LiH₃⁵⁺ as an irregular cluster: a lower bound from the local energy of a combination of Slater functions

An electron moves around these fixed nuclei, with positions (x, y, z) in bohr:
  1: charge 3 at (−0.1, 0, 0)
  2: charge 1 at (0.7, −0.8, 0.6)
  3: charge 1 at (1.5, −1, −0.1)
  4: charge 1 at (1.9, 0.3, 0.3)
E is the ground-state energy. In atomic units, without the constant repulsion between the nuclei, H = −∇²/2 + V, where V is the sum over the nuclei of −(charge)/(distance from the nucleus). Write Δ for ∇².
A variational calculation with many Gaussians gives E ≈ −6.335 (computed). The task is to prove a lower bound without a basis set.

Terms that are alike share a coefficient, and are written as sums:
  Σ is over all the nuclei
  Σ_B is over nucleus 2
  Σ_C is over nucleus 3
  Σ_D is over nucleus 4
  Σ_K is over the pair (2, 3), 1.1 apart
  Σ_L is over the pair (1, 2), 1.3 apart
  Σ_M is over the pair (3, 4), 1.4 apart
  Σ_N is over the pair (2, 4), 1.7 apart
  Σ_O is over the pair (1, 4), 2.0 apart
  Σ_T is over the triple (2, 3, 4)
Inside a sum, a, b and d are the electron's distances from the first, second and third nucleus. So |∇a| = 1 and Δa = 2/a, and c = ∇a·∇b is the cosine of the angle between the directions to the two nuclei. Also r² = x² + y² + z².

For a positive function P, which may have cusps but no kink across a surface, the local energy of φ = P is
  W = Hφ/φ = V − ΔP/(2P).
For any state ψ, integration by parts gives ⟨ψ|H − W|ψ⟩ = ∫|∇ψ − ψ∇φ/φ|²/2 ≥ 0, so E ≥ inf W (Barta's inequality). If P is a linear combination of fixed functions, W ≥ a given bound is one linear constraint on the coefficients for each point, so the best bound comes from linear programs, and needs no integrals. Only a few constraints are active. Adding a multiple of f to P changes W at the rate ((V − W)f − Δf/2)/P. The sum of these rates, weighted by the active constraints' Lagrange multipliers, is the rate at which the best bound starts to change, so it gives the coefficient's sign. The exception is an f that outgrows P far away, as a negative coefficient would then make P negative. Limits are for ε → 0⁺. Where W diverges, the constraint is that its leading coefficient is not negative, and the rates are those of that coefficient. The rates use the printed coefficients. Multipliers and optimized values are only computed. The multipliers add up to 1, apart from those where W diverges, and negligible ones are left out. “Proved” means that P > 0 and W ≥ the bound were verified for all configurations by interval arithmetic on boxes, with 1/r as a coordinate far away, and with each pole bounded through its coefficient. Proved bounds are rounded down, and the gaps and their percentages come from the bounds and E as printed.

Far away, W tends to −k²/2 if P falls off as exp(−kr), so the bound can only approach E if k ≤ √(−2E) ≈ 3.56. Start with equal orbitals on all the nuclei, P = Σ(exp(−3.1a)). At a nucleus, W has a pole with coefficient 3.1/P minus the charge. For one nucleus of each kind:
  nucleus 1: P ≈ 1.024, coefficient 0.027
  nucleus 2: P ≈ 1.060, coefficient 1.925
  nucleus 3: P ≈ 1.050, coefficient 1.952
  nucleus 4: P ≈ 1.020, coefficient 2.039
No pole is negative, and E ≥ −7.99 is proved, which leaves a gap of 1.7 to the computed E. W is lowest at (0.35, −0.27, 0.14), 0.54 from nucleus 1, which is constraint (1).

Each new term comes from a scan of simple ones, with exponents and constants sized from the variational calculation. Every candidate in turn is added, with all the coefficients roughly optimized, and is set aside if that fails or makes them very large. One of the rest is picked by how close its bound comes to the computed E, with a penalty for a long formula. The other candidates shown are sampled afterwards, favouring those that gain, but leaving out any that beat it or nearly tie. Pairs of the candidates shown are tried too, though some may be skipped. A pair is kept only if it looks clearly better than those tried that include the term picked and have no tiny coefficient. The search also tries dropping a term that it added earlier. These tries are reported only when they are adopted.

Round 1. About 190 candidates are tried for a term βf, including these:
  f = Σ_N(a² exp(−3.1b)), Δf = Σ_N((6 − 6.2a²/b + 9.61a² − 12.4ac) exp(−3.1b)). It outgrows P far away, so β ≥ 0.
  f = Σ_L((b − a) exp(−3.1b)), Δf = Σ_L((−2/a + 2/b − 6.2(b − a)/b + 6.2(c − 1) + 9.61(b − a)) exp(−3.1b)).
  f = Σ_K((a − b)² exp(−1.55a − 1.55b)), Δf = Σ_K((4(a − b)/a − 3.1(a − b)²/a − 4(a − b)/b − 3.1(a − b)²/b + 4(1 − c) + 4.805(1 + c)(a − b)²) exp(−1.55a − 1.55b)).
  f = Σ_O(b exp(−3.1a)), Δf = Σ_O((2/b − 6.2b/a + 9.61b − 6.2c) exp(−3.1a)). It outgrows P far away, so β ≥ 0.
  f = z² exp(−6√(0.5 + r²)), Δf = (2 + 36r²z²/(0.5 + r²) + 6r²z²/((0.5 + r²)√(0.5 + r²)) − 42z²/√(0.5 + r²)) exp(−6√(0.5 + r²)).
With all the coefficients optimized again:
  f | rate at (1) | best β | bound
  Σ_N(a² exp(−3.1b)) | −0.074 | no gain (meaning under about 1% of what is left to gain)
  Σ_L((b − a) exp(−3.1b)) | 1.8 | 0.55 | −7.37
  Σ_K((a − b)² exp(−1.55a − 1.55b)) | −0.051 | −2.4 | −7.90
  Σ_O(b exp(−3.1a)) | −0.81 | no gain
  z² exp(−6√(0.5 + r²)) | −0.014 | −3.0 | −7.96
Keep Σ_L((b − a) exp(−3.1b)), so that P = Σ(exp(−3.1a)) + β Σ_L((b − a) exp(−3.1b)).
With β = 0.54, E ≥ −7.38 is proved, which leaves a gap of 1.0.
At the optimum, the active constraints are:
  (1) (0.24, −0.14, 0.05), 0.37 from nucleus 1: multiplier 1
  (2) (ε − 0.1, 0, 0), on nucleus 1: the coefficient of 1/ε in W, multiplier 11

Round 2. About 190 candidates are tried for a term γf, including these:
  f = Σ_M(a² exp(−3.1b)), Δf = Σ_M((6 − 6.2a²/b + 9.61a² − 12.4ac) exp(−3.1b)). It outgrows P far away, so γ ≥ 0.
  f = Σ_D(a² exp(−6a)), Δf = Σ_D((6 − 36a + 36a²) exp(−6a)).
  f = Σ_O(exp(−3.1a)/(1 + b)), Δf = Σ_O((−6.2/(a(1 + b)) + 9.61/(1 + b) − 2/(b(1 + b)²) + 6.2c/(1 + b)² + 2/(1 + b)³) exp(−3.1a)).
  f = Σ_B(exp(−3.1a)), Δf = Σ_B((9.61 − 6.2/a) exp(−3.1a)).
  f = Σ_K(exp(−0.62a − 2.48b)), Δf = Σ_K((−1.24/a − 4.96/b + 0.3844(17 + 8c)) exp(−0.62a − 2.48b)).
  f = Σ_D(a² exp(−3.1a)), Δf = Σ_D((6 − 18.6a + 9.61a²) exp(−3.1a)). It outgrows P far away, so γ ≥ 0.
With all the coefficients optimized again:
  f | rates at (1), (2) | weighted sum | best γ | bound
  Σ_M(a² exp(−3.1b)) | −0.13, −0.018 | −0.33 | no gain
  Σ_D(a² exp(−6a)) | −0.0027, −0.000057 | −0.0033 | −6.4 | −7.35
  Σ_O(exp(−3.1a)/(1 + b)) | 0.46, 0.032 | 0.81 | 5.2 | −6.99
  Σ_B(exp(−3.1a)) | −0.57, −0.055 | −1.2 | −0.047 | −7.36
  Σ_K(exp(−0.62a − 2.48b)) | −0.16, −0.012 | −0.29 | −0.34 | −7.33
  Σ_D(a² exp(−3.1a)) | −0.12, −0.021 | −0.35 | no gain
Keep Σ_O(exp(−3.1a)/(1 + b)), so that P = Σ(exp(−3.1a)) + β Σ_L((b − a) exp(−3.1b)) + γ Σ_O(exp(−3.1a)/(1 + b)).
With γ = 5 and β = 0.5, E ≥ −7.01 is proved, which leaves a gap of 0.68.

Round 3. So far k = 3.1. Try other values in P = Σ(exp(−ka)) + β Σ_L((b − a) exp(−kb)) + γ Σ_O(exp(−ka)/(1 + b)), optimizing the coefficients for each:
  k = 2.5: −26.78
  k = 2.8: −18.38
  k = 3: set aside (meaning that the optimization failed, or made a coefficient far larger)
  k = 3.1: −6.99
  k = 3.3: −7.40
  k = 3.5: −7.86
So k stays at 3.1.

Round 4. About 190 candidates are tried for a term δf, including these:
  f = Σ_O((b − a) exp(−3.1b)), Δf = Σ_O((−2/a + 2/b − 6.2(b − a)/b + 6.2(c − 1) + 9.61(b − a)) exp(−3.1b)).
  f = Σ_M(exp(−1.55a − 1.55b)), Δf = Σ_M((−3.1/a − 3.1/b + 4.805(1 + c)) exp(−1.55a − 1.55b)).
  f = Σ_M(exp(−3.1b)/(0.5 + a)), Δf = Σ_M((−6.2/(b(0.5 + a)) + 9.61/(0.5 + a) − 2/(a(0.5 + a)²) + 6.2c/(0.5 + a)² + 2/(0.5 + a)³) exp(−3.1b)).
  f = r² exp(−3.1√(0.2 + r²)), Δf = (6 + 9.61r⁴/(0.2 + r²) + 3.1r⁴/((0.2 + r²)√(0.2 + r²)) − 21.7r²/√(0.2 + r²)) exp(−3.1√(0.2 + r²)). It outgrows P far away, so δ ≥ 0.
  f = Σ_M(exp(−3.1b)/(1 + a)), Δf = Σ_M((−6.2/(b(1 + a)) + 9.61/(1 + a) − 2/(a(1 + a)²) + 6.2c/(1 + a)² + 2/(1 + a)³) exp(−3.1b)).
  f = Σ_L(exp(−1.55a − 1.55b)), Δf = Σ_L((−3.1/a − 3.1/b + 4.805(1 + c)) exp(−1.55a − 1.55b)).
  f = Σ_L((a − b) exp(−3.1a)), Δf = Σ_L((2/a − 6.2(a − b)/a − 2/b + 6.2(c − 1) + 9.61(a − b)) exp(−3.1a)).
With all the coefficients optimized again:
  f | best δ | bound
  Σ_O((b − a) exp(−3.1b)) | 0.39 | −6.97
  Σ_M(exp(−1.55a − 1.55b)) | no gain
  Σ_M(exp(−3.1b)/(0.5 + a)) | −0.58 | −6.97
  r² exp(−3.1√(0.2 + r²)) | 0.071 | −6.96
  Σ_M(exp(−3.1b)/(1 + a)) | −0.94 | −6.97
  Σ_L(exp(−1.55a − 1.55b)) | 0.45 | −6.87
  Σ_L((a − b) exp(−3.1a)) | 0.12 | −6.93
Keep Σ_L(exp(−1.55a − 1.55b)), so that P = Σ(exp(−3.1a)) + β Σ_L((b − a) exp(−3.1b)) + γ Σ_O(exp(−3.1a)/(1 + b)) + δ Σ_L(exp(−1.55a − 1.55b)).
With δ = 0.45, γ = 5 and β = 0.5, E ≥ −6.89 is proved, which leaves a gap of 0.56.

Round 5. About 190 candidates are tried for a term ηf, including these:
  f = Σ_O(b² exp(−3.1a)), Δf = Σ_O((6 − 6.2b²/a + 9.61b² − 12.4bc) exp(−3.1a)). It outgrows P far away, so η ≥ 0.
  f = Σ_O((a − b) exp(−3.1a)), Δf = Σ_O((2/a − 6.2(a − b)/a − 2/b + 6.2(c − 1) + 9.61(a − b)) exp(−3.1a)).
  f = Σ_N(exp(−2.48a − 0.62b)), Δf = Σ_N((−4.96/a − 1.24/b + 0.3844(17 + 8c)) exp(−2.48a − 0.62b)).
  f = Σ_T((a + b + d) exp(−1.1a − 1.1b − 1.1d)).
  f = Σ_C(a exp(−3.1a)), Δf = Σ_C((2/a − 12.4 + 9.61a) exp(−3.1a)). It outgrows P far away, so η ≥ 0.
With all the coefficients optimized again:
  f | best η | bound
  Σ_O(b² exp(−3.1a)) | 0.18 | −6.79
  Σ_O((a − b) exp(−3.1a)) | −0.93 | −6.75
  Σ_N(exp(−2.48a − 0.62b)) | no gain
  Σ_T((a + b + d) exp(−1.1a − 1.1b − 1.1d)) | 0.055 | −6.86
  Σ_C(a exp(−3.1a)) | 0.10 | −6.86
Keep Σ_O((a − b) exp(−3.1a)), so that P = Σ(exp(−3.1a)) + β Σ_L((b − a) exp(−3.1b)) + γ Σ_O(exp(−3.1a)/(1 + b)) + δ Σ_L(exp(−1.55a − 1.55b)) + η Σ_O((a − b) exp(−3.1a)).
With η = −0.9, δ = 6.7, γ = 14 and β = 0.6, E ≥ −6.76 is proved, which leaves a gap of 0.43.

In all, P = Σ(exp(−3.1a)) + 0.6 Σ_L((b − a) exp(−3.1b)) + 14 Σ_O(exp(−3.1a)/(1 + b)) + 6.7 Σ_L(exp(−1.55a − 1.55b)) − 0.9 Σ_O((a − b) exp(−3.1a))
gives E ≥ −6.76. The gap is 6.7% of the binding energy, −E.